The monomer–dimer gas on a three-dimensional net with coordination 5 and 7

The infinite net has sites A and B in each cell (r₁,r₂,r₃). The bonds are A–B, A–B(1,0,0), A–B(0,1,0), A–B(0,0,−1), A–B(1,1,0), B–B(0,0,1) and their translates, where a bare letter means cell 0. Dimers cover bonds, no two sharing a site, with activity z = 1/2. Bound the pressure p = lim (ln Z)/N per site.

Bounds are rounded outwards (lower ones down, upper ones up). Gaps and percentages come from the printed numbers.

By Heilmann–Lieb the matching polynomial's roots are real, with squares x ≤ 4(7 − 1) = 24. So p is the mean of g(x) = ½ ln(1 + (1/2)x), whose derivatives alternate in sign. By Godsil, ⟨xᵏ⟩ counts closed walks of length 2k on the tree of self-avoiding paths.

From A, the paths of 1, 2, … steps number 5, 30, 138, 708, 3428, and the closed walks of 2, 4, … steps 5, 5² + 5×6 = 55, 5³ + 2×5×30 + 5×6² + 138 = 743, then 11057 and 174175.
From B, the paths of 1, 2, … steps number 7, 32, 168, 810, 4006, and the closed walks of 2, 4, … steps 7, 7² + 5×4 + 2×6 = 81, 7³ + 2×7×32 + 5×4² + 2×6² + 168 = 1111, then 16631 and 262687.
With one ring of 3 bonds per cell, the mean first departs from that on the tree of all non-reversing paths at k = 3: 930 − 6×1/2 = 927.

For k = 0, 1, …, the moments mₖ = ⟨xᵏ⟩ begin 1, 6, 68, 927, 13844, 218431, 3575933, 60113864. The means of (24 − x)xᵏ begin 18, 76, 705, 8404, 113825, 1666411.

A Gauss, Radau or Lobatto rule replaces the spectrum by a few weighted nodes with the same moments up to order K, fixing none, one or both ends of x's range as nodes. The others are the roots of a polynomial that is orthogonal under the weight which vanishes at those ends. The rule integrates a Hermite interpolant of g, whose remainder has one sign, so rules with a node at 0 give lower bounds and the others upper bounds.
K = 1: Lobatto gives (3/4) g(0) + (1/4) g(24), so p ≥ 0.320.
   Gauss gives g(6), so p ≤ 0.694.
K = 2: Radau gives (8/17) g(0) + (9/17) g(34/3), so p ≥ 0.502.
   Radau gives (81/89) g(38/9) + (8/89) g(24) ≈ 0.5165 + 0.1153, so p ≤ 0.632.
K = 3: Lobatto gives 0.4086 g(0) + 0.55644 g(705/76) + 0.034927 g(24) ≈ 0 + 0.48120 + 0.04479, so p ≥ 0.525.
   Gauss, from the roots of 32x² − 519x + 938, gives 0.6747 g(2.072) + 0.3253 g(14.15) ≈ 0.240 + 0.340, so p ≤ 0.580.
K = 4: Radau, from the roots of 938x² − 20028x + 82063, gives 0.3129 g(0) + 0.4733 g(5.529) + 0.2138 g(15.82) ≈ 0 + 0.3137 + 0.2338, so p ≥ 0.547.
   Radau, from the roots of 6914x² − 97692x + 141679, gives 0.6135 g(1.641) + 0.3721 g(12.49) + 0.01443 g(24) ≈ 0.184 + 0.368 + 0.019, so p ≤ 0.571.
K = 5: Lobatto, from the roots of 141679x² − 2725880x + 9619409, gives 0.2853 g(0) + 0.45116 g(4.655) + 0.25757 g(14.58) + 0.0059630 g(24) ≈ 0 + 0.271 + 0.272 + 0.008, so p ≥ 0.551.
   Gauss, from the roots of 25679x³ − 674282x² + 4289965x − 3693047, gives 0.4963 g(1.017) + 0.3537 g(8.391) + 0.14998 g(16.850) ≈ 0.1020 + 0.2914 + 0.1682, so p ≤ 0.562.

Gaps are relative to the last row's midpoint, p ≈ 0.557, and K = 9 is skipped.
K | p ≥ | p ≤ | gap/p
6 | 0.5552 | 0.5601 | 0.88%
7 | 0.5559 | 0.5582 | 0.41%
8 | 0.5567 | 0.5579 | 0.22%
10 | 0.55710 | 0.55737 | 0.048%
These rules and 10 exact moments took 1 s. The Mayer series begins 3/2 − 17/4 + 309/16 − 3461/32 ≈ −91.59, with growing terms. At K = 8, knowing only x ≤ 48 gives p ≤ 0.5581, and having no ceiling p ≤ 0.5582, which multiply the gap by 1.2 and 1.3.

The covered share of the sites is ρ = ⟨zx/(1 + zx)⟩. Its derivatives in x alternate too, and the rules without the top node are Padé approximants. These are the first few.
ρ ≤ 6z/(1 + 6z) = 0.7500
ρ ≥ 18z/(3 + 34z) = 0.4500
ρ ≤ (192z + 938z²)/(32 + 519z + 938z²) ≤ 0.6284
ρ ≥ (5628z + 56384z²)/(938 + 20028z + 82063z²) ≥ 0.5373
ρ ≤ (154074z + 2299520z² + 3693047z³)/(25679 + 674282z + 4289965z² + 3693047z³) ≤ 0.5871
K = 10 gives 0.5688 ≤ ρ ≤ 0.5706. The Bethe approximation, which ignores rings, gives p ≈ 0.55755, and that lies 0.032% of p above the upper bound.